Raising a lower bound a few operators at a time: one C=C bond and one Si–C π bond of the molecule C=C=C=[SiH]C with its C2–C3 bond stretched to 1.60 Å

The molecule C₄H₆Si (SMILES C=C=C=[SiH]C, with its heavy atoms numbered from the left), with its C2–C3 bond stretched from 1.26 to 1.60 Å. Its heavy atoms lie in the xy plane. Bond lengths in Å: C3–Si 1.74. We keep 6 electrons in 6 localized RHF/6-31G orbitals, and freeze the other 38. Filled in the mean field: 1 = σ(C2–C3), 2 = π(C2–C3), 3 = πz(C3–Si). Empty: 4 = πz*(C3–Si), 5 = π*(C2–C3), 6 = σ*(C2–C3).

Let a_p and b_p remove an up and a down electron from orbital p, and E_pq = a_p†a_q + b_p†b_q. Then H = Σ h_pq E_pq + ½ Σ (pq|rs) (E_pq E_rs − δ_qr E_ps) is defined by these rounded integrals, with h_pq = h_qp and (pq|rs) = (qp|rs) = (rs|pq). Any others are set to zero. That can drop small repulsion integrals. With that and the rounding, this H is only a model of the active space. Energies are in millihartree.
h11 = −2906, h22 = −2211, h33 = −1961, h44 = −1665, h55 = −2017, h66 = −2177, h12 = 1, h15 = 3, h16 = 137, h25 = 142, h26 = −2, h34 = −489, h56 = −3
(11|11) = 648, (11|22) = 448, (11|33) = 337, (11|44) = 318, (11|55) = 481, (11|66) = 635, (22|22) = 408, (22|33) = 320, (22|44) = 302, (22|55) = 421, (22|66) = 464, (33|33) = 367, (33|44) = 358, (33|55) = 301, (33|66) = 363, (44|44) = 371, (44|55) = 284, (44|66) = 349, (55|55) = 486, (55|66) = 505, (66|66) = 673
(12|12) = 51, (13|13) = 22, (14|14) = 19, (15|15) = 30, (16|16) = 158, (23|23) = 11, (24|24) = 8, (25|25) = 134, (26|26) = 27, (34|34) = 110, (36|36) = 16, (46|46) = 21, (56|56) = 42
(11|16) = 18, (11|25) = 19, (11|34) = 128, (22|16) = −20, (22|25) = −26, (22|34) = 98, (33|16) = −67, (33|25) = −76, (33|34) = 63, (44|16) = −74, (44|25) = −77, (44|34) = 42, (55|16) = 34, (55|25) = 38, (55|34) = 97, (66|16) = −12, (66|34) = 144
(12|15) = 11, (12|56) = 43, (13|14) = 18, (13|36) = −14, (13|46) = −18, (14|36) = −15, (14|46) = −19, (15|26) = 26, (15|56) = 13, (16|25) = 112, (16|34) = −43, (23|24) = 8, (25|34) = −33, (36|46) = 17

E₀ is the lowest energy of this finite-basis H for N↑ = 3 up and N↓ = 3 down electrons. Write u_p = a_p†a_p and d_p = b_p†b_p for the occupations. ⟨H⟩ is linear in the moments, the expectation values of normal-ordered products, which make up the reduced density matrices (RDMs). As H is real, we can take the state to be real, so that a product and its adjoint have the same moment. We also average every state over exchanging up and down, so that ⟨d1⟩ = ⟨u1⟩ and so on. Minimizing ⟨H⟩ over all values of the moments that meet a chosen set of necessary conditions is a semidefinite program, and gives a lower bound (the variational 2-RDM method, or bootstrap).

The N-representability conditions that we impose are:
- Sum rules: ⟨(N↑ − 3)X⟩ = ⟨(N↓ − 3)X⟩ = 0, where X is 1, a_p†a_q or b_p†b_q.
- Box bounds: a product of occupations has a moment between 0 and 1, and any other moment is within ±0.5.
- ⟨A†A⟩ ≥ 0 for each single operator A that is a product of one or two creators or annihilators.
- The square O†O has ⟨O†O⟩ ≥ 0 for every real combination O of the operators in a chosen basis, so that their moment matrix ⟨A†B⟩ is positive semidefinite. It has a block for each way of changing N↑ and N↓, up to exchanging them: a†a (with b†b and 1), a†b, aa, ba, a†a†, a†b†, a and a†. Complete blocks give the P (pair), Q (hole pair) and G (particle–hole) conditions.

This H is small enough to diagonalize, so we do that first. To make a trial state, we take the main kets of the exact lowest state, and optimize and round their amplitudes. This trial state, which we don't normalize, gives an upper bound. In its kets, pq creates the singlet pair a_p†b_q† + a_q†b_p†, and pp creates a_p†b_p†.
ψ = 200|11 22 33⟩ − 44|11 22 44⟩ − 39|11 33 55⟩ − 16|22 33 66⟩ + 11|11 25 33⟩ + 9|11 44 55⟩ + 8|12 33 56⟩ − 7|16 25 33⟩ + 6|33 55 66⟩ − 5|13 22 46⟩ + 4|11 25 34⟩ − 4|11 33 66⟩ − 4|22 33 55⟩ + 4|22 44 66⟩ − 2|11 25 44⟩ − 2|12 44 56⟩ − 2|16 22 33⟩ + 2|16 25 44⟩ + |16 33 55⟩ − |16 34 55⟩
Its energy is U ≈ −8575.698, and its correlation energy, counted from its first ket, is 95. The orbitals hold 1.97, 1.90, 1.90, 0.10, 0.10 and 0.03 electrons. By the gap we mean U minus the lower bound, and by a gain or loss a rise or fall of the lower bound. We also solve with complete blocks beforehand, and use that bound and E₀ to judge our progress and decide when to stop.

We start with the operators that come nearest to annihilating ψ, those whose ⟨A†A⟩ in ψ is under 0.7 times its average over all states with this number and spin:
Block a†a: all but the constant, u1, u2, u3, a4†a1, a4†a2, a4†a3, a5†a1, a5†a2, a5†a3, a6†a1, a6†a2, a6†a3, d1, d2, d3, b4†b1, b4†b2, b4†b3, b5†b1, b5†b2, b5†b3, b6†b1, b6†b2 and b6†b3
Block a†b: all but a4†b1, a4†b2, a4†b3, a5†b1, a5†b2, a5†b3, a6†b1, a6†b2 and a6†b3
Block aa: all but a2a1, a3a1 and a3a2
Block ba: all but b1a1, b2a1, b3a1, b1a2, b2a2, b3a2, b1a3, b2a3 and b3a3
Block a†a†: all but a4†a5†, a4†a6† and a5†a6†
Block a†b†: all but a4†b4†, a4†b5†, a4†b6†, a5†b4†, a5†b5†, a5†b6†, a6†b4†, a6†b5† and a6†b6†
Block a: a4, a5, a6
Block a†: a1†, a2†, a3†
The bound is then −9773.

At each step we look for single operators or small groups that would rule out the current minimizer, and shortlist them, mainly by cheap estimates that use ψ. We try each candidate by solving again, and keep the one that raises the bound most per operator. Those that we show or work through are picked afterwards: the winner, and a sample that favours large gains and violations. Choices are made before rounding, and ties or very near ties are broken arbitrarily. Gains, losses and computed bounds follow from the rounded gaps, so a very small gain or loss shows as zero. Moments, matrix entries, weights and other diagnostics are each rounded from unrounded values, so they can disagree in the last digits, or show as zero when small. Numbers are computed in floating point unless they are called proved. Proved bounds are rounded outwards, and the windows between them come from the printed numbers, as do percentages. By the minimizer we mean the optimal moments, taken near their analytic centre if they aren't unique.

The dual solution is a certificate: it writes ⟨H⟩ as the bound plus nonnegative terms, such as weighted squares. A term's slack is its value in ψ, so the slacks add up to the gap and show where the bound, or ψ, falls short. In a tight certificate, an operator's square can therefore have a large weight only if the operator nearly annihilates ψ. A certificate's split into squares isn't unique, so squares that we quote in different places can come from different splits.

Step 1. The gap is 1197. We try 29 candidates, and show 13.
Slack in each block or other part of the certificate, leaving out any that rounds to zero: box bounds 1112, single operators 10, a†a 36, a†b 6, aa 2, ba 12, a†a† 4, a†b† 15.
Terms with most slack, taking at most one from each block: 448(0.5 + ⟨a1†b2†b5a6⟩) has 192; 344(0.5 − ⟨a1†a2†a6a5⟩) has 160.
(a) The minimizer has ⟨a2†a3†a5a4⟩ = −0.5 (−0.02 in ψ; coefficient 132 in ⟨H⟩, counting every term with this moment), ⟨a2†b3†b4a5⟩ = 0.5 (0.02 in ψ; coefficient −132 in ⟨H⟩), ⟨u2⟩ = 1, ⟨u4⟩ = 0, ⟨u2u5⟩ = 0, ⟨u3u4⟩ = 0 and ⟨a3†b4†b3a4⟩ = 0. For O = a3†a4 + b3†b4 − 0.7 a5†a2,
⟨O†O⟩ = 2[⟨u4⟩ − ⟨u3u4⟩] + 0.49[⟨u2⟩ − ⟨u2u5⟩] + 2⟨a3†b4†b3a4⟩ + 1.4⟨a2†a3†a5a4⟩ − 1.4⟨a2†b3†b4a5⟩ = 0.00 + 0.49 + 0.00 − 0.70 − 0.70 = −0.91, against 0.51 in ψ.
Adding a5†a2 would constrain ⟨a1†b2†b5a6⟩, ⟨a1†a2†a6a5⟩, ⟨a2†b2†b5a5⟩, ⟨a2†a3†a5a4⟩ and 2 more, whose box-bound terms have slack 192 + 160 + 85 + 63 + 65 = 565. It gains 564.
(b) The minimizer has ⟨d2a1†a5⟩ = −0.5 (0.00 in ψ; coefficient 0 in ⟨H⟩), ⟨u1d2⟩ = 1 and ⟨u2d5⟩ = 0. For O = b5a2 + 0.4 b1a2,
⟨O†O⟩ = ⟨u2d5⟩ + 0.16⟨u1d2⟩ + 0.8⟨d2a1†a5⟩ = 0.00 + 0.16 − 0.40 = −0.24, against 0.16 in ψ.
Adding b1a2 would constrain ⟨a1†b2†b5a6⟩ and ⟨a1†b2†b6a5⟩, whose box-bound terms have slack 192 + 48 = 240. It gains 242.
(c) For O = a3†a4 + b3†b4 − 0.7 b5†b2,
⟨O†O⟩ = 2[⟨u4⟩ − ⟨u3u4⟩] + 0.49[⟨u2⟩ − ⟨u2u5⟩] + 2⟨a3†b4†b3a4⟩ − 1.4⟨a2†b3†b4a5⟩ + 1.4⟨a2†a3†a5a4⟩ = 0.00 + 0.49 + 0.00 − 0.70 − 0.70 = −0.91, against 0.51 in ψ.
Adding b5†b2 would constrain ⟨a1†b2†b5a6⟩, ⟨a1†a2†a6a5⟩, ⟨a2†b2†b5a5⟩, ⟨a2†a3†a5a4⟩ and 2 more, whose box-bound terms have slack 192 + 160 + 85 + 63 + 65 = 565. It gains 564.
Gains from other candidates: u3 → 37; a4†a3 → 330; a5†a2, d2 and b6†b1 → 793; a6†a1 → 489; d3 → 37; b6†b1 → 489; b6†b2 → 228; a6†b1 → 204; a5†a6† → 177; a6†b5† → 248.
We keep a5†a2, which moves an electron from π(C2–C3) to π*(C2–C3). The new certificate has a5†a2 in the square of b1†b6 + 0.77 a1†a6 + 0.6 b2†b5 + 0.56 a5†a2 + …, with weight 399, and its cross terms with a5†a2 supply all of the coefficient 448 of ⟨a1†b2†b5a6⟩ in ⟨H⟩.

Step 2. The gap is 633. We try 29 candidates, and show 12.
Slack by part: box bounds 519, a†a 79, a†b 8, aa 1, ba 10, a†a† 4, a†b† 12.
(a) The minimizer has ⟨a1†a3†a6a4⟩ = −0.5 (0.00 in ψ; coefficient 112 in ⟨H⟩), ⟨a1†b3†b4a6⟩ = 0.5 (0.02 in ψ; coefficient −172 in ⟨H⟩), ⟨u3⟩ = 0.90, ⟨u6⟩ = 0.06, ⟨u1u6⟩ = 0, ⟨u3u4⟩ = 0 and ⟨a1†b6†b1a6⟩ = 0.05. For O = a1†a6 + b1†b6 − 0.8 a4†a3,
⟨O†O⟩ = 2[⟨u6⟩ − ⟨u1u6⟩] + 0.64[⟨u3⟩ − ⟨u3u4⟩] + 2⟨a1†b6†b1a6⟩ + 1.6⟨a1†a3†a6a4⟩ − 1.6⟨a1†b3†b4a6⟩ = 0.12 + 0.58 + 0.10 − 0.80 − 0.80 = −0.80, against 0.61 in ψ.
Adding a4†a3 would constrain ⟨a1†b3†b4a6⟩, ⟨a3†b3†b4a4⟩ and ⟨a1†a3†a6a4⟩, whose box-bound terms have slack 82 + 64 + 56 = 202. It gains 195.
(b) The minimizer has ⟨a1†b1†b6a6⟩ = −0.5 (−0.08 in ψ; coefficient 316 in ⟨H⟩), ⟨u1⟩ = 0.94 and ⟨u1d6⟩ = 0.05. For O = a1†b6 − 0.4 a6†b1,
⟨O†O⟩ = [⟨u6⟩ − ⟨u1d6⟩] + 0.16[⟨u1⟩ − ⟨u1d6⟩] + 0.8⟨a1†b1†b6a6⟩ = 0.01 + 0.14 − 0.40 = −0.25, against 0.10 in ψ.
Adding a6†b1 would constrain ⟨a1†b1†b6a6⟩, ⟨a1†b2†b6a5⟩ and ⟨a1†b3†b6a4⟩, whose box-bound terms have slack 133 + 48 + 29 = 210. It gains 140.
(c) The minimizer has ⟨a1†a6⟩ = 0.49 (−0.01 in ψ; coefficient 548 in ⟨H⟩) and ⟨d6a1†a6⟩ = 0.01. For O = u6 − b1†b6 − 0.8 a6†a1,
⟨O†O⟩ = ⟨u6⟩ + [⟨u6⟩ − ⟨u1u6⟩] + 0.64[⟨u1⟩ − ⟨u1u6⟩] − 2⟨d6a1†a6⟩ − 1.6⟨a1†a6⟩ + 1.6⟨a1†b1†b6a6⟩ = 0.06 + 0.06 + 0.60 − 0.02 − 0.78 − 0.80 = −0.88, against 0.55 in ψ.
Adding a6†a1 would constrain ⟨a1†b1†b6a6⟩, ⟨a1†b3†b4a6⟩ and ⟨a1†a3†a6a4⟩, whose box-bound terms have slack 133 + 82 + 56 = 271. It gains 254.
Gains from other candidates: a4†a1, a6†a3 and b6†b3 → 114; b4†b1 → 87; b4†b3 → 191; b5†b2 → 37; b6†b1 → 228; b6†b3 → 84; b1a1 → 147; a4†b6† → 71; a6†b6† → 150.
We keep a6†a1, which moves an electron from σ(C2–C3) to σ*(C2–C3).

Step 3. The gap is 379. We try 31 candidates.
The off-diagonal moments that lower the minimizer's energy most, relative to ψ, are ⟨a3†b3†b4a4⟩ = −0.5 (−0.21 in ψ; coefficient 220 in ⟨H⟩), ⟨a1†b3†b4a6⟩ = 0.36 (0.02 in ψ; coefficient −172 in ⟨H⟩) and ⟨a1†a2†a6a5⟩ = 0.20 (0.03 in ψ; coefficient −344 in ⟨H⟩).
As a check, we then solve for each operator not yet in block a†a, with these gains: the constant → 1; u1 → 0; u2 → 1; u3 → 5; a4†a1 → 45; a4†a2 → 12; a4†a3 → 86; a5†a1 → 65; a5†a3 → 4; a6†a2 → 65; a6†a3 → 43; d1 → 0; d2 → 1; d3 → 6; b4†b1 → 45; b4†b2 → 12; b4†b3 → 82; b5†b1 → 65; b5†b2 → 39; b5†b3 → 4; b6†b1 → 39; b6†b2 → 65; b6†b3 → 43.
And for each not yet in block a†b: a4†b1 → 35; a4†b2 → 8; a4†b3 → 48; a5†b1 → 24; a5†b2 → 33; a5†b3 → 0; a6†b1 → 40; a6†b2 → 21; a6†b3 → 34.
And for each not yet in block a†b†: a4†b4† → 71; a4†b5† → 0; a4†b6† → 25; a5†b4† → 0; a5†b5† → 37; a5†b6† → 41; a6†b4† → 25; a6†b5† → 41; a6†b6† → 51.
The best of these is also the best of our candidates. We keep a4†a3, which moves an electron from πz(C3–Si) to πz*(C3–Si). To see why b3†b4 and a4†a3 go together, note that b3†b4|11 22 44⟩ = a4†a3|11 22 33⟩. These kets have amplitudes −44 and 200 in ψ, so they cancel in b3†b4 + 0.22 a4†a3. Its square averages to 0.0015 in ψ, against 0.048 for b3†b4 alone. The new certificate has a4†a3 in the square of b3†b4 + 0.54 a4†a3 − 0.48 b1†b6 − 0.41 a2†a5 + …, with weight 203, and its cross terms with a4†a3 supply all of the coefficient 220 of ⟨a3†b3†b4a4⟩ in ⟨H⟩.

Step 4. The gap is 293.3. We try 31 candidates, and show 14.
Slack by part: box bounds 174, a†a 88, a†b 8, aa 1, ba 9, a†a† 3, a†b† 10.
Terms with most slack: the square of b1†b6 + 0.69 b2†b5 + 0.66 a1†a6 + 0.49 a5†a2 + … with weight 319 has 54; 104(0.5 + ⟨a1†b2†b6a5⟩) has 48; 60(0.5 + ⟨a1†b1†b5a5⟩) has 29.
(a) The minimizer has ⟨a1†b2†b6a5⟩ = −0.5 (−0.04 in ψ; coefficient 104 in ⟨H⟩), ⟨a1†b1†b5a5⟩ = −0.5 (−0.02 in ψ; coefficient 60 in ⟨H⟩), ⟨u1⟩ = 0.92, ⟨u5⟩ = 0.14, ⟨u6⟩ = 0.08, ⟨u1u5⟩ = 0.10, ⟨u2u6⟩ = 0.05 and ⟨a1†a6†a5a2⟩ = 0. For O = b2†b6 + 0.9 b1†b5 + 0.8 a5†a1,
⟨O†O⟩ = [⟨u6⟩ − ⟨u2u6⟩] + 0.81[⟨u5⟩ − ⟨u1u5⟩] + 0.64[⟨u1⟩ − ⟨u1u5⟩] − 1.8⟨a1†a6†a5a2⟩ + 1.6⟨a1†b2†b6a5⟩ + 1.44⟨a1†b1†b5a5⟩ = 0.03 + 0.03 + 0.52 + 0.00 − 0.80 − 0.72 = −0.94, against 0.52 in ψ.
Adding a5†a1 would constrain ⟨a1†b2†b6a5⟩ and ⟨a1†b1†b5a5⟩, whose box-bound terms have slack 48 + 29 = 77. It gains 66.7.
(b) For O = a2†a6 + 0.9 a1†a5 + 0.8 b5†b1,
⟨O†O⟩ = [⟨u6⟩ − ⟨u2u6⟩] + 0.81[⟨u5⟩ − ⟨u1u5⟩] + 0.64[⟨u1⟩ − ⟨u1u5⟩] − 1.8⟨a1†a6†a5a2⟩ + 1.6⟨a1†b2†b6a5⟩ + 1.44⟨a1†b1†b5a5⟩ = 0.03 + 0.03 + 0.52 + 0.00 − 0.80 − 0.72 = −0.94, against 0.52 in ψ.
Adding b5†b1 would constrain ⟨a1†b2†b6a5⟩ and ⟨a1†b1†b5a5⟩, whose box-bound terms have slack 48 + 29 = 77. It gains 66.7.
(c) The minimizer has ⟨a1†b1†b4a4⟩ = −0.5 (0.00 in ψ; coefficient 38 in ⟨H⟩), ⟨u4⟩ = 0.19, ⟨u1d1⟩ = 0.85 and ⟨u4d4⟩ = 0.00. For O = a1†b1† + 0.6 a4†b4†,
⟨O†O⟩ = [1 − 2⟨u1⟩ + ⟨u1d1⟩] + 0.36[1 − 2⟨u4⟩ + ⟨u4d4⟩] + 1.2⟨a1†b1†b4a4⟩ = 0.01 + 0.22 − 0.60 = −0.37, against 0.35 in ψ.
Adding a4†b4† would constrain ⟨a1†b1†b4a4⟩ and ⟨a2†b2†b4a4⟩, whose box-bound terms have slack 19 + 8 = 27. It gains 44.3.
Gains from other candidates: a4†a1 and a6†a3 → 59.7; a6†a2 → 64.0; b5†b1 and b6†b2 → 100.8; b6†b2 → 64.0; a5†b1 → 24.4; b1a1 → 52.2; b2a2 → 45.0; a4†b6† → 18.1; a5†b5† → 40.5; a5†b6† → 42.8; a6†b4† → 18.1.
We keep a5†a1, which moves an electron from σ(C2–C3) to π*(C2–C3).

Step 5. The gap is 226.6. We try 30 candidates, and show 12.
(a) The minimizer has ⟨a3†b3†b6a6⟩ = −0.5 (0.00 in ψ; coefficient 32 in ⟨H⟩), ⟨a2†b2†b6a6⟩ = −0.5 (−0.02 in ψ; coefficient 54 in ⟨H⟩), ⟨u3d3⟩ = 0.61 (0.95 in ψ), ⟨u2⟩ = 0.85, ⟨u3⟩ = 0.80, ⟨u6⟩ = 0.08, ⟨u2d2⟩ = 0.71, ⟨u6d6⟩ = 0.01 and ⟨a2†b2†b3a3⟩ = 0.00. For O = a2†b2† + a3†b3† + 0.8 a6†b6†,
⟨O†O⟩ = [1 − 2⟨u2⟩ + ⟨u2d2⟩] + [1 − 2⟨u3⟩ + ⟨u3d3⟩] + 0.64[1 − 2⟨u6⟩ + ⟨u6d6⟩] + 2⟨a2†b2†b3a3⟩ + 1.6⟨a2†b2†b6a6⟩ + 1.6⟨a3†b3†b6a6⟩ = 0.01 + 0.01 + 0.54 + 0.00 − 0.80 − 0.80 = −1.04, against 0.68 in ψ.
Adding a6†b6† would constrain ⟨a2†b2†b6a6⟩ and ⟨a3†b3†b6a6⟩, whose box-bound terms have slack 26 + 16 = 42. It gains 54.9.
(b) The minimizer has ⟨u3d3⟩ = 0.607 (0.95 in ψ), ⟨u2d4⟩ = 0.169 (0.05 in ψ), ⟨u2⟩ = 0.851 (0.95 in ψ), ⟨u3⟩ = 0.803, ⟨u4⟩ = 0.197, ⟨u2u3⟩ = 0.722, ⟨u2d3⟩ = 0.762, ⟨u3u4⟩ = 0 and ⟨u3d4⟩ = 0.035. For O = u2 − 0.7 d3 − 0.7 d4 − 0.4 u3,
⟨O†O⟩ = ⟨u2⟩ + 0.65⟨u3⟩ + 0.49⟨u4⟩ − 1.4⟨u2d3⟩ − 1.4⟨u2d4⟩ − 0.8⟨u2u3⟩ + 0.98⟨u3u4⟩ + 0.56⟨u3d3⟩ + 0.56⟨u3d4⟩ = 1.469 (diagonal) − 1.521 (cross terms) = −0.052, against 0.070 in ψ.
Adding u2, u3 and d3 gains 46.1, and separately they gain 1.9, 11.4 and 12.1.
Gains from other candidates: u3 and d2 → 40.9; b4†b1 → 41.9; b5†b1 → 12.1; b6†b2 → 34.4; b6†b3 → 38.4; a4†b1 → 18.2; b1a1, b2a2 and b3a3 → 109.3; b2a2 → 42.9; b3a3 → 43.5; a4†b4† → 45.0.
We keep a6†b6†, which puts a pair into σ*(C2–C3). The new certificate has a6†b6† in the square of a1†b1† + 0.43 a2†b2† + 0.29 a6†b6† + 0.28 a1†b6† + …, with weight 214, and its cross terms with a6†b6† supply all of the coefficient 54 of ⟨a2†b2†b6a6⟩ in ⟨H⟩.

Step 6. The gap is 171.7. We try 29 candidates, and show 8.
Slack by part: box bounds 56, a†a 78, a†b 9, ba 8, a†a† 2, a†b† 19.
(a) The minimizer has ⟨a1†b3†b6a4⟩ = 0.5 (0.02 in ψ; coefficient −60 in ⟨H⟩), ⟨u1d3⟩ = 0.81 and ⟨u4d6⟩ = 0.07. For O = b6a4 − 0.5 b3a1,
⟨O†O⟩ = ⟨u4d6⟩ + 0.25⟨u1d3⟩ − ⟨a1†b3†b6a4⟩ = 0.07 + 0.20 − 0.50 = −0.23, against 0.21 in ψ.
Adding b3a1 gains 19.6.
(b) The minimizer has ⟨a1†b1†b4a4⟩ = −0.5 (0.00 in ψ; coefficient 38 in ⟨H⟩), ⟨u1⟩ = 0.93, ⟨u4⟩ = 0.18 and ⟨u1u4⟩ = 0.16. For O = b1†b4 + 0.5 a4†a1,
⟨O†O⟩ = [⟨u4⟩ − ⟨u1u4⟩] + 0.25[⟨u1⟩ − ⟨u1u4⟩] + ⟨a1†b1†b4a4⟩ = 0.02 + 0.19 − 0.50 = −0.29, against 0.24 in ψ.
Adding a4†a1 gains 41.9.
Gains from other candidates: b4†b1 → 41.9; b4†b2 → 7.8; b5†b1 → 8.7; a4†b2 → 6.3; a6†b1 → 9.9; a4†b4† → 40.6.
We keep a4†a1, which moves an electron from σ(C2–C3) to πz*(C3–Si). The new certificate has a4†a1 in the square of b3†b6 − 0.63 b1†b4 − 0.45 a1†a3 − 0.22 a4†a1 + …, with weight 139, and its cross terms with a4†a1 supply all of the coefficient −60 of ⟨a1†b3†b6a4⟩ in ⟨H⟩.

If a square averages to −v at the minimizer, forcing it up to zero should raise the bound by about kv²/2, where k is its stiffness. A new operator often gains more than that, since it allows other squares too. One extra solve gives the stiffness of every square: 1/k = gᵀ(∇²Φ)⁻¹g, where g is the gradient of that average with respect to the independent moments, and Φ = −μ Σ log det is the interior-point solver's barrier, summed over the blocks and scalar inequalities, at the central path's point with μ = gap/200. These estimates can be a poor guide, so we leave them out at steps where box bounds account for much of the gap.

Step 7. The gap is 129.8. We try 29 candidates, and show 10.
(a) The minimizer has ⟨a2†b2†b4a4⟩ = −0.5 (0.00 in ψ; coefficient 16 in ⟨H⟩), ⟨u2d2⟩ = 0.75 and ⟨u4d4⟩ = 0.00. For O = b4a4 + 0.5 b2a2,
⟨O†O⟩ = ⟨u4d4⟩ + 0.25⟨u2d2⟩ + ⟨a2†b2†b4a4⟩ = 0.00 + 0.19 − 0.50 = −0.31, against 0.28 in ψ.
Adding b2a2 would give the enlarged matrix the lowest eigenvalue −0.31, whose eigenvector's square has stiffness 530, which suggests a gain of 25. It gains 17.4.
(b) The minimizer has ⟨a1†a2†a6a5⟩ = 0.17 (0.03 in ψ; coefficient −344 in ⟨H⟩) and ⟨a1†b1†b6a6⟩ = −0.20 (−0.08 in ψ; coefficient 316 in ⟨H⟩). For A = b1†b6, B = a2†a5, C = b5†b2 and D = a6†a1,
⟨A†A⟩ = ⟨u6⟩ − ⟨u1u6⟩ = 0.067
⟨A†B⟩ = ⟨a1†b5†b2a6⟩ = 0.035, ⟨B†B⟩ = ⟨u5⟩ − ⟨u2u5⟩ = 0.13
⟨A†C⟩ = −⟨a1†a2†a6a5⟩ = −0.175, ⟨B†C⟩ = ⟨a2†b2†b5a5⟩ = −0.28, ⟨C†C⟩ = ⟨u2⟩ − ⟨u2u5⟩ = 0.86
⟨A†D⟩ = ⟨a1†b1†b6a6⟩ = −0.20, ⟨B†D⟩ = −⟨a1†a2†a6a5⟩ = −0.17, ⟨C†D⟩ = ⟨a1†b5†b2a6⟩ = 0.04, ⟨D†D⟩ = ⟨u1⟩ − ⟨u1u6⟩ = 0.93
So O = A + 0.8B + 0.4C + 0.3D has ⟨O†O⟩ = −0.084, against 0.091 in ψ.
Adding b5†b2 would give eigenvalue −0.090 and stiffness 4200, so we expect 17. It gains 28.8.
(c) The minimizer has ⟨u2⟩ = 0.87 and ⟨u4⟩ = 0.18. For O = a2†b2† + 0.6 a4†b4†,
⟨O†O⟩ = [1 − 2⟨u2⟩ + ⟨u2d2⟩] + 0.36[1 − 2⟨u4⟩ + ⟨u4d4⟩] + 1.2⟨a2†b2†b4a4⟩ = 0.01 + 0.23 − 0.60 = −0.36, against 0.38 in ψ.
Adding a4†b4† would give eigenvalue −0.37 and stiffness 500, so we expect 34. It gains 23.0.
Gains from other candidates: u2, u3 and d3 → 35.6; u2 and d3 → 33.1; u3 → 6.0; a6†a2 → 7.6; b6†b1 → 20.3; a4†b2 → 6.3; b3a3 → 23.3.
We keep b5†b2, which moves an electron from π(C2–C3) to π*(C2–C3).

Step 8. The gap is 101.0. We try 27 candidates, and show 12.
(a) The minimizer has ⟨a2†b2†b4a4⟩ = −0.5 (0.00 in ψ; coefficient 16 in ⟨H⟩), ⟨u2⟩ = 0.88, ⟨u4⟩ = 0.19, ⟨u2d2⟩ = 0.80 and ⟨u4d4⟩ = 0.01. For O = a2†b2† + 0.6 a4†b4†,
⟨O†O⟩ = [1 − 2⟨u2⟩ + ⟨u2d2⟩] + 0.36[1 − 2⟨u4⟩ + ⟨u4d4⟩] + 1.2⟨a2†b2†b4a4⟩ = 0.04 + 0.23 − 0.60 = −0.33, against 0.38 in ψ.
Adding a4†b4† would give eigenvalue −0.37 and stiffness 570, so we expect 39. It gains 23.0.
(b) The minimizer has ⟨a2†b2†b5a5⟩ = −0.26 (−0.18 in ψ; coefficient 268 in ⟨H⟩) and ⟨u4a2†a5⟩ = −0.04 (0.00 in ψ; coefficient −308 in ⟨H⟩). For A = b2†b5, B = d4, C = a5†a2 and D = u1,
⟨A†A⟩ = ⟨u5⟩ − ⟨u2u5⟩ = 0.112
⟨A†B⟩ = ⟨u4a2†a5⟩ = −0.044, ⟨B†B⟩ = ⟨u4⟩ = 0.19
⟨A†C⟩ = ⟨a2†b2†b5a5⟩ = −0.260, ⟨B†C⟩ = ⟨d4a2†a5⟩ = 0.020, ⟨C†C⟩ = ⟨u2⟩ − ⟨u2u5⟩ = 0.86
⟨A†D⟩ = ⟨d1a2†a5⟩ = 0.124, ⟨B†D⟩ = ⟨u1d4⟩ = 0.19, ⟨C†D⟩ = ⟨u1a2†a5⟩ = 0.12, ⟨D†D⟩ = ⟨u1⟩ = 0.94
So O = A + 0.4B + 0.3C − 0.2D has ⟨O†O⟩ = −0.023, against 0.041 in ψ.
Adding u1 would give eigenvalue −0.086 and stiffness 1100, so we expect 4.1. It gains 6.1.
(c) For O = b4a4 + 0.5 b2a2,
⟨O†O⟩ = ⟨u4d4⟩ + 0.25⟨u2d2⟩ + ⟨a2†b2†b4a4⟩ = 0.01 + 0.20 − 0.50 = −0.29, against 0.28 in ψ.
Adding b2a2 would give eigenvalue −0.31 and stiffness 570, so we expect 27. It gains 12.8.
Gains from other candidates: u2, u3 and d3 → 38.2; a4†a2 → 7.2; b4†b3 → 3.3; b6†b2 → 6.0; a4†b2 → 7.0; a4†b3 → 4.7; b3a3 → 21.2; a5†b5† → 10.4; a6†b5† → 6.6.
We keep a4†b4†, which puts a pair into πz*(C3–Si). Note that a3†b3†|11 22 44⟩ = a4†b4†|11 22 33⟩. These kets have amplitudes −44 and 200 in ψ, so they cancel in a3†b3† + 0.22 a4†b4†. Its square averages to 0.00013 in ψ, against 0.046 for a3†b3† alone. The new certificate has a4†b4† in the square of a3†b3† + 0.39 a4†b4† + 0.29 a1†b1† − 0.13 a3†b4† + …, with weight 164, and its cross terms with a4†b4† supply 127 of the coefficient 220 of ⟨a3†b3†b4a4⟩ in ⟨H⟩.

Step 9. The gap is 78.0. We try 30 candidates, and show 11.
Slack by part: a†a 48, a†b 5, ba 4, a†a† 1, a†b† 20.
(a) The minimizer has ⟨a2†a5⟩ = 0.119 (0.04 in ψ; coefficient 568 in ⟨H⟩), ⟨u2d2⟩ = 0.821 (0.94 in ψ), ⟨a2†b2†b5a5⟩ = −0.27 (−0.18 in ψ; coefficient 268 in ⟨H⟩), ⟨u2⟩ = 0.883, ⟨u5⟩ = 0.12, ⟨u2d5⟩ = 0.04, ⟨u5d5⟩ = 0.03, ⟨d2a2†a5⟩ = 0.099 and ⟨d5a2†a5⟩ = −0.02. For O = a2†b2† + 0.7 a2†b5† + 0.4 a5†b5†,
⟨O†O⟩ = [1 − 2⟨u2⟩ + ⟨u2d2⟩] + 0.49[1 − ⟨u2⟩ − ⟨u5⟩ + ⟨u2d5⟩] + 0.16[1 − 2⟨u5⟩ + ⟨u5d5⟩] + 1.4[⟨d2a2†a5⟩ − ⟨a2†a5⟩] + 0.8⟨a2†b2†b5a5⟩ + 0.56[⟨d5a2†a5⟩ − ⟨a2†a5⟩] = 0.055 + 0.018 + 0.126 − 0.028 − 0.216 − 0.078 = −0.123, against 0.030 in ψ.
Adding a5†b5† would give eigenvalue −0.12 and stiffness 1400, so we expect 10. It gains 10.2.
(b) The minimizer has ⟨a3†b3†b4a4⟩ = −0.29 (−0.21 in ψ; coefficient 220 in ⟨H⟩), ⟨u4d4⟩ = 0.00 (0.05 in ψ) and ⟨u3d3⟩ = 0.86. For O = b4a4 + 0.3 b3a3,
⟨O†O⟩ = ⟨u4d4⟩ + 0.09⟨u3d3⟩ + 0.6⟨a3†b3†b4a4⟩ = 0.000 + 0.077 − 0.174 = −0.097, against 0.0061 in ψ.
Adding b3a3 would give eigenvalue −0.090 and stiffness 2100, so we expect 8.5. It gains 10.4.
(c) The minimizer has ⟨d3a2†a5⟩ = 0.173 (0.04 in ψ; coefficient −304 in ⟨H⟩), ⟨a2†b2†b5a5⟩ = −0.266 (−0.18 in ψ; coefficient 268 in ⟨H⟩), ⟨u3⟩ = 0.87, ⟨u5⟩ = 0.117, ⟨u2u5⟩ = 0.012 and ⟨u3a2†a5⟩ = 0.17. For O = b2†b5 − 0.3 u3 + 0.3 a5†a2,
⟨O†O⟩ = [⟨u5⟩ − ⟨u2u5⟩] + 0.09⟨u3⟩ + 0.09[⟨u2⟩ − ⟨u2u5⟩] − 0.6⟨d3a2†a5⟩ + 0.6⟨a2†b2†b5a5⟩ − 0.18⟨u3a2†a5⟩ = 0.105 + 0.078 + 0.078 − 0.104 − 0.160 − 0.031 = −0.034, against 0.076 in ψ.
Adding u3 would give eigenvalue −0.10 and stiffness 730, so we expect 3.7. It gains 9.0.
Gains from other candidates: u2, u3 and d3 → 28.0; u3, d2 and d3 → 28.2; d1 → 3.0; d2 → 2.3; a4†b3 and a6†b1 → 1.7; a5†b2 → 3.9; a4†b6† → 1.4; a6†b4† → 1.4.
We keep b3a3, which takes a pair from πz(C3–Si). Note that b4a4|11 22 44⟩ = b3a3|11 22 33⟩. These kets have amplitudes −44 and 200 in ψ, so they cancel in b4a4 + 0.22 b3a3. Its square averages to 0.00013 in ψ, against 0.046 for b4a4 alone. The new certificate has b3a3 in the square of b4a4 − 0.29 b4a3 − 0.29 b3a4 + 0.29 b3a3 + …, with weight 184, and its cross terms with b3a3 supply 105 of the coefficient 220 of ⟨a3†b3†b4a4⟩ in ⟨H⟩.

Step 10. The gap is 67.6. We try 25 candidates, and show 9.
Off the diagonal, the energy is lowered most by ⟨d3a2†a5⟩ = 0.19 (0.04 in ψ; coefficient −304 in ⟨H⟩), ⟨u3a2†a5⟩ = 0.18 (0.04 in ψ; coefficient −304 in ⟨H⟩) and ⟨a1†b1†b6a6⟩ = −0.15 (−0.08 in ψ; coefficient 316 in ⟨H⟩).
add | lowest eigenvector of the enlarged matrix | eigenvalue −v | eigenvector's square in ψ | k | kv²/2 | gain
1 | 0.6 b2†b5 + 0.6 a2†a5 + 0.2 a5†a2 − 0.3 + … | −0.073 | 0.059 | 1200 | 3.2 | 5.9
u3 | 0.6 b2†b5 + 0.6 a2†a5 − 0.3 u3 + 0.2 a5†a2 + … | −0.12 | 0.092 | 640 | 4.6 | 10.1
a6†a3 | 0.8 b1†b4 − 0.3 a1†a4 − 0.3 a6†a4 − 0.2 a6†a3 + … | −0.026 | 0.032 | 2900 | 1.0 | 1.7
d3 | 0.6 a2†a5 + 0.6 b2†b5 − 0.3 d3 + 0.2 b5†b2 + … | −0.12 | 0.094 | 620 | 4.5 | 9.5
b6†b1 | 0.7 a1†a6 − 0.5 b3†b4 + 0.3 a2†a5 + 0.2 b6†b1 + … | −0.034 | 0.025 | 2900 | 1.7 | 8.8
a5†b2 | 0.7 a2†b5 − 0.5 a2†b2 − 0.4 a5†b2 + 0.3 a5†b5 + … | −0.082 | 0.035 | 1200 | 4.0 | 6.5
b2a2 | 0.7 b6a6 + 0.6 b5a5 + 0.4 b2a2 − 0.2 b5a2 + … | −0.10 | 0.044 | 780 | 3.9 | 7.2
a5†b5† | 0.7 a2†b2† + 0.4 a2†b5† + 0.4 a5†b2† + 0.4 a5†b5† + … | −0.11 | 0.051 | 1000 | 6.1 | 9.2
a6†b5† | 0.7 a2†b1† + 0.4 a1†b2† + 0.4 a5†b1† + 0.2 a6†b5† + … | −0.031 | 0.027 | 5200 | 2.5 | 3.1
We keep u3, which counts the up electrons in πz(C3–Si).

Step 11. The gap is 57.5. We try 28 candidates, and show 7.
Slack by part: a†a 33, a†b 8, ba 2, a†a† 1, a†b† 14.
Terms with most slack: the square of b1†b6 + 0.64 b2†b5 + 0.43 a2†a5 + 0.37 a1†a6 + … with weight 428 has 15; the square of a1†b1† + 0.49 a2†b2† + 0.28 a6†b6† + 0.28 a3†b3† + … with weight 196 has 10.
add | eigenvector | −v | in ψ | k | kv²/2 | gain
1 | 0.5 u3 − 0.3 b1†b6 + 0.3 u4 − 0.5 + … | −0.037 | 0.0086 | 11000 | 7.5 | 13.8
u1 | 0.5 u3 − 0.5 u1 − 0.3 b2†b5 − 0.3 a2†a5 + … | −0.056 | 0.0085 | 4600 | 7.2 | 17.2
d1 | 0.5 u3 − 0.5 d1 + 0.3 u4 − 0.3 b2†b5 + … | −0.059 | 0.0077 | 3500 | 6.1 | 17.0
b6†b2 | 0.8 a2†a6 + 0.5 a1†a5 + 0.3 b6†b2 − 0.2 b1†b5 + … | −0.049 | 0.049 | 1900 | 2.3 | 5.1
a6†b2 | a2†b6 − 0.2 a6†b2 + 0.1 a1†b5 − 0.1 a2†b1 + … | −0.043 | 0.045 | 1400 | 1.3 | 2.4
b2a2 | 0.7 b5a5 + 0.6 b6a6 + 0.3 b2a2 + 0.09 b4a4 + … | −0.10 | 0.029 | 1100 | 5.5 | 8.6
a5†b5† | 0.9 a2†b2† + 0.3 a1†b1† + 0.3 a5†b5† + 0.2 a6†b6† + … | −0.047 | 0.046 | 2300 | 2.5 | 4.5
We keep u1, which counts the up electrons in σ(C2–C3). Note that u3|11 22 33⟩ = u1|11 22 33⟩. So this ket of ψ is annihilated by u3 − u1. Its square averages to 0.063 in ψ, against 1.0 for u3 alone. The new certificate has u1 in the square of u4 + 0.98 u3 − 0.94 u1 − 0.45 b3†b4 + …, with weight 152, and its cross terms with u1 supply 127 of the coefficient 512 of ⟨d1a3†a4⟩ in ⟨H⟩.

Step 12. The gap is 40.3. We try 28 candidates, and show 6.
Slack by part: a†a 27.2, a†b 2.3, aa 0.3, ba 1.7, a†b† 8.8.
Terms with most slack: the square of b1†b6 + 0.53 a1†a6 + 0.51 b2†b5 − 0.43 b3†b4 + … with weight 451 has 9; the square of a1†b1† + 0.49 a2†b2† + 0.25 a6†b6† + 0.21 a3†b3† + … with weight 224 has 8.
Off the diagonal, the energy is lowered most by ⟨a1†b1†b6a6⟩ = −0.13 (−0.08 in ψ; coefficient 316 in ⟨H⟩), ⟨a2†b2†b5a5⟩ = −0.23 (−0.18 in ψ; coefficient 268 in ⟨H⟩), ⟨a1†a3†a6a4⟩ = −0.10 (0.00 in ψ; coefficient 112 in ⟨H⟩) and ⟨a2†b2†b6a6⟩ = −0.20 (−0.02 in ψ; coefficient 54 in ⟨H⟩).
add | eigenvector | −v | in ψ | k | kv²/2 | gain
a6†a2 | 0.8 b2†b6 + 0.5 b1†b5 + 0.2 a6†a2 − 0.2 a1†a5 + … | −0.056 | 0.042 | 2100 | 3.3 | 7.0
d1 | 0.5 d1 + 0.5 d6 − 0.5 u3 − 0.4 d4 + … | −0.0077 | 0.0022 | 7000 | 0.2 | 1.0
d3 | 0.5 d3 − 0.5 u6 − 0.4 u1 + 0.3 u4 + … | −0.0084 | 0.0023 | 6100 | 0.2 | 1.3
b6†b1 | 0.6 a1†a6 − 0.6 b3†b4 + 0.3 a2†a5 + 0.2 b6†b1 + … | −0.028 | 0.015 | 13000 | 5.1 | 8.5
b6†b2 | 0.8 a2†a6 + 0.5 a1†a5 − 0.3 b1†b5 + 0.2 b6†b2 + … | −0.046 | 0.037 | 2100 | 2.2 | 4.6
b2a2 | 0.7 b5a5 + 0.6 b6a6 + 0.3 b2a2 + 0.2 b4a4 + … | −0.088 | 0.023 | 1200 | 4.6 | 6.8
We keep b6†b1, which moves an electron from σ(C2–C3) to σ*(C2–C3). Note that a1†a6|22 33 66⟩ = b6†b1|11 22 33⟩. These kets have amplitudes −16 and 200 in ψ, so they cancel in a1†a6 + 0.08 b6†b1. Its square averages to 0.0075 in ψ, against 0.014 for a1†a6 alone.

Step 13. The gap is 31.8. We try 27 candidates, and show 9.
add | eigenvector | −v | in ψ | k | kv²/2 | gain
a6†a2 | 0.8 b2†b6 + 0.4 b1†b5 + 0.3 a6†a2 − 0.1 a1†a5 + … | −0.068 | 0.049 | 1900 | 4.4 | 8.4
d2 | 0.5 d5 + 0.4 d2 − 0.4 u6 + 0.3 a2†a5 + … | −0.013 | 0.0056 | 4200 | 0.4 | 1.0
b4†b3 | 0.6 a3†a4 + 0.6 b3†b4 − 0.2 b2†b5 + 0.2 b4†b3 + … | −0.0091 | 0.0082 | 9700 | 0.4 | 1.2
b5†b1 | 0.7 a2†a6 − 0.7 b2†b6 + 0.2 a1†a5 + 0.1 b5†b1 + … | −0.0048 | 0.010 | 14000 | 0.2 | 0.2
a6†b2 | 0.9 a2†b6 − 0.2 a6†b2 + 0.2 a1†b5 + 0.1 a6†b5 + … | −0.051 | 0.046 | 1600 | 2.1 | 2.7
b1a1 | 0.9 b6a6 + 0.4 b5a5 + 0.2 b4a4 + 0.1 b1a1 + … | −0.010 | 0.0081 | 6600 | 0.3 | 0.4
b2a2 | 0.7 b6a6 + 0.6 b5a5 + 0.3 b2a2 + 0.1 b4a4 + … | −0.10 | 0.031 | 1200 | 6.0 | 7.7
a5†b5† | 0.9 a2†b2† + 0.2 a5†b5† + 0.2 a6†b6† + 0.2 a1†b1† + … | −0.050 | 0.043 | 3000 | 3.8 | 5.6
a5†b6† | 0.8 a1†b2† + 0.5 a2†b1† − 0.2 a5†b1† + 0.1 a5†b6† + … | −0.018 | 0.010 | 7800 | 1.3 | 1.7
We keep a6†a2, which moves an electron from π(C2–C3) to σ*(C2–C3).

Step 14. The gap is 23.41. We try 28 candidates, and show 7.
Slack by part: a†a 15.8, a†b 1.1, aa 2.0, ba 1.2, a†a† 0.1, a†b† 3.2.
Terms with most slack: the square of b3†b6 + 0.22 b4†b6 − 0.17 a1†a4 − 0.15 a4†a1 + … with weight 204 has 3.5; the square of a1†b1† + 0.45 a3†b3† + 0.31 a2†b2† + 0.19 a3†b4† + … with weight 146 has 1.9; the square of a6a3 − 0.28 a4a1 + 0.13 a6a4 − 0.03 a5a4 + … with weight 108 has 1.5.
Off the diagonal, the energy is lowered most by ⟨a1†b1†b6a6⟩ = −0.13 (−0.08 in ψ; coefficient 316 in ⟨H⟩), ⟨a2†b2†b5a5⟩ = −0.22 (−0.18 in ψ; coefficient 268 in ⟨H⟩) and ⟨u1a3†a4⟩ = −0.016 (0.001 in ψ; coefficient 440 in ⟨H⟩).
add | eigenvector | −v | in ψ | k | kv²/2 | gain
a6†a3 | 0.9 b1†b4 − 0.3 a6†a4 + 0.3 a1†a3 − 0.1 a6†a3 + … | −0.016 | 0.018 | 11000 | 1.4 | 1.60
d2 | 0.5 d5 + 0.5 d2 − 0.4 u6 − 0.3 u3 + … | −0.021 | 0.0058 | 2800 | 0.62 | 1.08
a4†b2 | a2†b4 − 0.2 a4†b2 − 0.2 a3†b5 + 0.08 a4†b5 + … | −0.036 | 0.035 | 610 | 0.40 | 0.44
a5†b1 | 0.9 a2†b6 − 0.3 a5†b6 + 0.1 a1†b5 − 0.07 a5†b1 + … | −0.0040 | 0.0023 | 13000 | 0.10 | 0.21
a6†b1 | 0.7 a1†b6 + 0.4 a2†b5 − 0.4 a3†b4 − 0.2 a6†b1 + … | −0.018 | 0.029 | 1600 | 0.26 | 0.59
b2a2 | 0.7 b5a5 + 0.6 b4a4 + 0.3 b2a2 + 0.1 b3a3 + … | −0.073 | 0.015 | 760 | 2.0 | 2.75
a5†b5† | 0.9 a2†b2† + 0.2 a5†b5† + 0.2 a4†b4† + 0.2 a1†b1† + … | −0.048 | 0.030 | 990 | 1.1 | 1.66
We keep b2a2, which takes a pair from π(C2–C3). The new certificate has b2a2 in the square of b5a5 + 0.28 b4a4 + 0.22 b2a2 + 0.19 b6a6 + …, with weight 84, and its cross terms with b2a2 supply 11 of the coefficient 16 of ⟨a2†b2†b4a4⟩ in ⟨H⟩.

Step 15. The gap is 20.66. We try 28 candidates, and show 9.
add | eigenvector | −v | in ψ | k | kv²/2 | gain
a6†a3 | 0.9 b1†b4 − 0.2 a6†a4 + 0.2 a1†a3 − 0.1 a6†a3 + … | −0.016 | 0.016 | 9600 | 1.2 | 1.85
b6†b2 | 0.7 b1†b5 − 0.3 a1†a5 + 0.4 b2†b6 − 0.07 b6†b2 + … | −0.0017 | 0.0036 | 36000 | 0.05 | 0.29
b6†b3 | 0.9 a1†a4 − 0.3 b6†b4 + 0.2 b1†b3 − 0.1 b6†b3 + … | −0.016 | 0.015 | 8700 | 1.1 | 1.44
a4†b3 | 0.7 a1†b6 − 0.6 a3†b4 + 0.2 a4†b4 + 0.2 a4†b3 + … | −0.028 | 0.013 | 270 | 0.11 | 1.56
a4†b3, a6†b1 | 0.7 a1†b6 − 0.6 a3†b4 + 0.2 a4†b3 + 0.2 a2†b5 + … | −0.058 | 0.016 | 110 | 0.19 | 4.06
a5†b1 | 0.9 a2†b6 − 0.3 a5†b6 − 0.1 a2†b1 − 0.07 a5†b1 + … | −0.0043 | 0.0018 | 14000 | 0.13 | 0.26
a5†b3 | 0.9 a2†b4 + 0.3 a2†b3 − 0.1 a5†b4 + 0.05 a5†b3 + … | −0.0020 | 0.0066 | 3100 | 0.01 | 0.02
b1a1 | 0.9 b6a6 + 0.4 b5a5 + 0.1 b1a1 + 0.1 b2a2 + … | −0.015 | 0.0034 | 7400 | 0.83 | 1.24
b1a3 | 0.9 b4a6 + 0.2 b6a4 − 0.2 b1a4 − 0.1 b1a3 + … | −0.019 | 0.015 | 7600 | 1.4 | 1.00
We keep a4†b3 and a6†b1.

In tables, O combines the new operators, and perhaps some already in the basis, so that its square has a negative average at the minimizer.

Steps 16 to 18, showing only what we keep:
step | gap | add | O | ⟨O†O⟩ | in ψ | gain
16 | 16.60 | d3 | u1 − d3 − 0.9 u4 + 0.6 d6 | −0.025 | 0.013 | 1.54
17 | 15.06 | d2 | u6 + 0.9 u1 − 0.9 d2 − 0.8 d5 | −0.026 | 0.0041 | 1.38
18 | 13.68 | b4†b3 | a3†a4 + 0.9 b3†b4 + 0.4 u5 + 0.2 a4†a3 + 0.2 b4†b3 − 0.1 a5†a2 | −0.0074 | 0.013 | 1.30

With 19 operators added, the bound is −8588.08 and the gap is 12.38. We stop here to keep the program small.

To judge what completing one block would gain, we can add up kv²/2 over the negative eigenvectors that it would have at the last minimizer:
block | lowest eigenvalue | Σ kv²/2 | gain
a†a | −0.015 | 0.42 | 0.97
a†b | −0.029 | 0.26 | 0.97
aa | 0 | 0 | 0.00
ba | −0.0092 | 0.54 | 0.97
a†a† | −0.00034 | <0.01 | 0.01
a†b† | −0.015 | 0.44 | 0.89
Completing every block, which gives all of P, Q and G, would leave a gap of 8.04. Adding the T1 and T2 conditions as well, ⟨O†O + OO†⟩ ≥ 0 for every cubic O, would leave 1.480.

Call an orbital full if it holds over 1.5 electrons in ψ, empty if under 0.5, and otherwise half-full. This is what the bound loses when a whole class of operators is taken out of the basis, leaving aside the constant and any linear operators:
takes electrons from | puts them into | operators | loss
full | full | 25 | 72.2
empty | full | 27 | 845
full | empty | 11 | 786
empty | empty | 27 | 84.1
empty, full | – | 27 | 0.30
empty, empty | – | 12 | 3.54
full, full | – | 2 | 3.53
– | full, full | 12 | 3.98
– | empty, full | 27 | 1.27
– | empty, empty | 2 | 3.82

A cheaper search takes the candidate with the highest score per operator at each step, without trying the others. Let −v be the lowest eigenvalue that the candidate's block would have at the minimizer, and s the average in ψ of that eigenvector's square. From the same start, each score picks up to 13 operators, and stops sooner if it finds no candidate that fits. These are its picks, and the gap after each:
By the violation v: the constant → 1160; a5†a2 → 623; a4†b4† → 547; a6†a3 → 468; a6†a1 → 264.2; a6†a2 → 198.9; b4†b3 → 143.4; a5†b5† → 110.0; b3a3 → 96.6; b6†b1 → 71.4; b5†b2 → 49.7; a5†b2 and a6†b1 → 42.7.
By the relative violation v/(v + s): a5†a2 → 633; b3a3 → 566; b1a1 → 421; a4†a3 → 257.2; a5†b5† → 252.2; a4†b4† → 234.9; a6†a2 → 171.9; b2a2 → 170.3; a5†b2 → 167.8; a6†b6† → 150.2; a5†b1 → 147.7; a4†b3 → 127.5; a6†b1 → 111.7.
By their product v²/(v + s): a5†a2 → 633; a6†b6† → 483; a4†b4† → 411; a4†a3 → 253.1; a5†a1 → 188.6; a4†b6† → 161.4; b3a3 → 146.9; a6†a1 → 94.7; b2a2 → 85.9; b5†b2 → 63.7; a5†b5† → 57.4; u3 and d1 → 30.8.
The search above left 23.41 after 13 operators.

The sum-of-squares certificate for the conditions that we chose, rounded to rational numbers and verified in exact arithmetic, proves E₀ ≥ −8588.09. These are some of its main squares:
weight | operator | slack
504 | a1†a6 + 0.48 b1†b6 + 0.37 a2†a5 + 0.31 u1 + … | 1.4
273 | b1†b6 + 0.33 b2†b5 − 0.29 b3†b4 − 0.17 a3†a4 + … | 0.6
212 | a5†a6 + 0.96 a1†a2 + 0.48 a2†a1 + 0.47 a6†a5 + … | 1.3
157 | b2†b5 + 0.47 a2†a5 + 0.21 u5 + 0.2 a5†a2 + … | 0.5
144 | u1 + 0.95 u6 − 0.61 d4 + 0.6 a3†a4 + … | 0.6
106 | b4a4 + 0.37 b6a6 + 0.23 b3a3 − 0.09 b6a1 + … | 0.3
Since a1†a6 puts an electron into the nearly full σ(C2–C3), it nearly annihilates ψ, and its square averages to only 0.014 there.

With the trial state, we have proved −8588.09 ≤ E₀ ≤ −8575.69, a window of 12.40, or 13% of ψ's correlation energy. Our earlier diagonalization gave E₀ ≈ −8576.84, so the lower bound is off by 11.25 and the upper by 1.15.